Weighted clusters for the spin-1/2 XY model on the bilayer prismatic pentagonal lattice, J = (1, 1, 1, 1, 1), Δ = 0

Spins 1/2 sit on the infinite bilayer prismatic pentagonal lattice. Its 2D cell has six sites (A1, A2, B1 to B4), and B3(−1,0) is B3 shifted by (−1,0) cells. Each cell's 13 bonds form five symmetry classes:
class 1, J₁ = 1: B1–B3, B1–B3(−1,0), B2–B4, B2–B4(−1,0) (in a layer, making chains)
class 2, J₂ = 1: A1–B2, A1–B4(0,−1), A2–B1, A2–B3(0,−1) (in a layer, making three-site paths)
class 3, J₃ = 1: A1–A1(1,0), A2–A2(1,0) (in a layer, making chains)
class 4, J₄ = 1: B1–B2, B3–B4 (rungs, making dimers)
class 5, J₅ = 1: A1–A2 (rungs, making dimers)
H = Σ J (SˣᵢSˣⱼ + SʸᵢSʸⱼ + Δ SᶻᵢSᶻⱼ) counts each bond once, with Δ = 0 and ħ = 1. Bound the ground-state energy per site, e.

Bounds are rounded outwards (lower ones down, upper ones up). Unless stated otherwise, gaps and percentages come from the printed numbers.

Let t₁, t₂, t₃, t₄, t₅ be the means of ⟨SˣSˣ + SʸSʸ⟩ over each class and z₁, z₂, z₃, z₄, z₅ those of ⟨SᶻSᶻ⟩ over each class. Then e = (2/3)t₁ + (2/3)t₂ + (1/3)t₃ + (1/3)t₄ + (1/6)t₅. One bond splits by its total Sᶻ, with levels −0.5, 0.5, 0. Term by term, e ≥ −(13/6) × 0.5 > −1.0834.

Any state bounds e from above. These repeat a unit along the given cell vectors, perhaps with commuting or disjoint gates on top, so that interval arithmetic can evaluate them on the infinite lattice.
optimized unit | repeated by | e ≤
24 unentangled spins | (2,0) (0,2) | −0.4440
24 spins with 52 commuting gates exp(−iθSᶻSᶻ), one a bond, in local axes | (2,0) (0,2) | −0.4776
one 16-site and one 8-site cluster | (2,0) (0,2) | −0.4743
one 16-site and one 8-site cluster joined by three 4-site and four 3-site gates | (2,0) (1,−2) | −0.4831

For Anderson's cluster bound, spread one cell's total couplings, 4 for t₁, 4 for t₂, 2 for t₃, 2 for t₄, 1 for t₅, 0 for z₁, 0 for z₂, 0 for z₃, 0 for z₄ and 0 for z₅, over the matching terms in a cluster, to make an operator W. Averaged over its symmetry copies, ⟨W⟩ = 6e in the ground state, so e ≥ λ/6 for its lowest eigenvalue λ. The weights can be tuned, and other terms added with weights that cancel over equivalent places, since neither changes that average. These are four of 28 clusters tried with tuned weights, each the best trade-off of bound and simplicity in its size range, except III, picked as a weaker contrast:
I, B1 with its four neighbours and five further sites: B1, B2, A2, A1, B3, B3(−1,0), B1(1,0), B1(−1,0), A2(1,0), A2(−1,0)
II, B1 with its four neighbours and seven further sites: B1, B2, A2, A1, B3, B3(−1,0), B1(1,0), B1(−1,0), A2(1,0), A2(−1,0), A2(0,1), A2(−1,1)
III, A1 with its five neighbours and six further sites: A1, A2, B2, B4(0,−1), A1(1,0), A1(−1,0), B1, B3(0,−1), B4, B2(0,−1), B4(−1,0), B2(1,−1)
IV, B1 with its four neighbours and nine further sites: B1, B2, A2, A1, B3, B3(−1,0), B4, B4(−1,0), B1(1,0), B1(−1,0), A2(1,0), A2(−1,0), A2(0,1), A2(−1,1)

The table has certified lower bounds on e, with the number of free weights in brackets. The gap is from a row's best bound to the best trial state's energy, relative to that energy's magnitude, 0.4831.
cluster | sites | bonds by class | equal weights | tuned weights | added pair terms | gap | seconds
I | 10 | 4+4+2+1+1 | −0.5918 | −0.5554 (6) | −0.5307 (16) | 9.9% | 0.8
II | 12 | 4+6+3+1+1 | −0.5948 | −0.5415 (10) | −0.5283 (32) | 9.4% | 3
III | 12 | 4+4+2+2+1 | −0.6363 | −0.6230 (2) | −0.5445 (8) | 13% | 1
IV | 14 | 6+6+3+3+1 | −0.5692 | −0.5297 (14) | −0.5205 (54) | 7.7% | 26
On IV, tuned weights close 46% of the gap from −0.5692 and added pair terms 11%. The 10 sites of I beat the 12 of III by 0.0138.

Number the sites of I from 1 to 10. Each row's terms share its weight evenly.
for | terms | equal weight | mean in a ground state of that W | tuned weight
t₁ | 1–5, 1–6 | 2 | −0.123 | 2.27
t₁ | 5–7, 6–8 | 2 | −0.364 | 1.73
t₂ | 1–3 | 1 | −0.159 | 2.15
t₂ | 2–4 | 1 | −0.179 | 0.4
t₂ | 7–9, 8–10 | 2 | −0.288 | 1.45
t₃ | 3–9, 3–10 | 2 | −0.215 | 2
t₄ | 1–2 | 2 | −0.425 | 2
t₅ | 3–4 | 1 | −0.382 | 1
z₁ | 1–5, 1–6 | 0 | −0.011 | 1.16
z₁ | 5–7, 6–8 | 0 | −0.145 | −1.16
z₂ | 1–3 | 0 | −0.037 | 0.28
z₂ | 2–4 | 0 | −0.034 | 0.48
z₂ | 7–9, 8–10 | 0 | −0.095 | −0.76
z₃ | 3–9, 3–10 | 0 | −0.035 | 0
z₄ | 1–2 | 0 | −0.178 | 0
z₅ | 3–4 | 0 | −0.136 | 0
Equal weights let t₁ be −0.364 on 5–7 but −0.123 on the equivalent 1–5. Tuning gives these two terms the weights 0.87 and 1.1, and both means become −0.229 in a mixture of the tuned W's lowest states. For total Sᶻ = 0, 1, 2, 3, 4, W's lowest levels are −3.3322, −3.2915, −3.2043, −3.0087, −2.2189, and no other sector goes below the least of them. With these rounded weights, interval Cholesky factorization proves W ≥ −3.3322, so e ≥ −0.5554.

That optimum still tells apart operators that the lattice makes equivalent. Added terms equalize the sets (a), (b) and (c) in turn, each the best of up to four tried, using three of the ten further free weights.
set | added terms | mean just before its turn | weight
(a) | SˣSˣ + SʸSʸ on 1–7, 1–8 | 0.073 | −0.92
(a) | SˣSˣ + SʸSʸ on 5–6 | 0.329 | 0.92
(b) | SˣSˣ + SʸSʸ on 3–5, 3–6 | 0.126 | 0.67
(b) | SˣSˣ + SʸSʸ on 5–9, 6–10 | 0.049 | −0.67
(c) | SˣSˣ + SʸSʸ on 1–9, 1–10 | 0.030 | 0.66
(c) | SˣSˣ + SʸSʸ on 3–7, 3–8 | 0.012 | −0.66
The 16 earlier weights are now 3.96, 0.04, 3.74, 0.17, 0.09, 2, 2, 1, −0.01, 0.01, −0.49, 0.37, 0.12, 0, 0, 0. With this rounding, W ≥ −3.1916, so e ≥ −0.5320, a gain of 0.0234. With unrounded weights, the three steps bring 66.2%, 29.4% and 4.4% of the gain. The table's −0.5307 comes from a separate certificate, with all 16 free weights tuned to seven decimals.

The best lower bound is the table's entry for IV with added pair terms, whose certificate isn't printed. So −0.5205 ≤ e ≤ −0.4831, which is 0.0391 to 0.0765 below the unentangled state's −0.4440.
uncertified mean | optimum of cluster IV | best trial state | difference × coefficient in e
t₁ | −0.2112 | −0.2306 | −0.0129
t₂ | −0.2150 | −0.1843 | 0.0205
t₃ | −0.2167 | −0.1848 | 0.0106
t₄ | −0.3178 | −0.2939 | 0.0080
t₅ | −0.3489 | −0.2820 | 0.0112
z₁ | −0.0454 | −0.0415 | 0.0000
z₂ | −0.0563 | −0.0296 | 0.0000
z₃ | −0.0351 | −0.0279 | 0.0000
z₄ | −0.0862 | −0.0582 | 0.0000
z₅ | −0.1081 | −0.0412 | 0.0000
The last column adds up to 0.0374, which is cluster IV's gap.

Retuning cluster II, without added terms, at other values of Δ gives these bounds, beside some of its uncertified means:
Δ | e ≥ | z₁ | z₂ | z₃ | z₄ | z₅
−0.6 | −0.4704 | −0.03 | −0.02 | −0.03 | −0.09 | −0.10
−0.4 | −0.4903 | −0.04 | −0.03 | −0.03 | −0.10 | −0.10
−0.2 | −0.5141 | −0.04 | −0.05 | −0.04 | −0.11 | −0.11
0.2 | −0.5730 | −0.06 | −0.08 | −0.05 | −0.12 | −0.11
0.4 | −0.6088 | −0.07 | −0.10 | −0.06 | −0.13 | −0.11
0.8 | −0.6936 | −0.08 | −0.12 | −0.08 | −0.14 | −0.13
Used as a trial state at another Δ, the original ground state has energy e + ((2/3)z₁ + (2/3)z₂ + (1/3)z₃ + (1/3)z₄ + (1/6)z₅)(Δ), which can't be below that row's bound. Since e ≤ −0.4831, Δ = 0.8 gives (2/3)z₁ + (2/3)z₂ + (1/3)z₃ + (1/3)z₄ + (1/6)z₅ ≥ (−0.6936 + 0.4831)/0.8 ≥ −0.264 and Δ = −0.6 gives (2/3)z₁ + (2/3)z₂ + (1/3)z₃ + (1/3)z₄ + (1/6)z₅ ≤ (−0.4704 + 0.4831)/(−0.6) ≤ −0.021.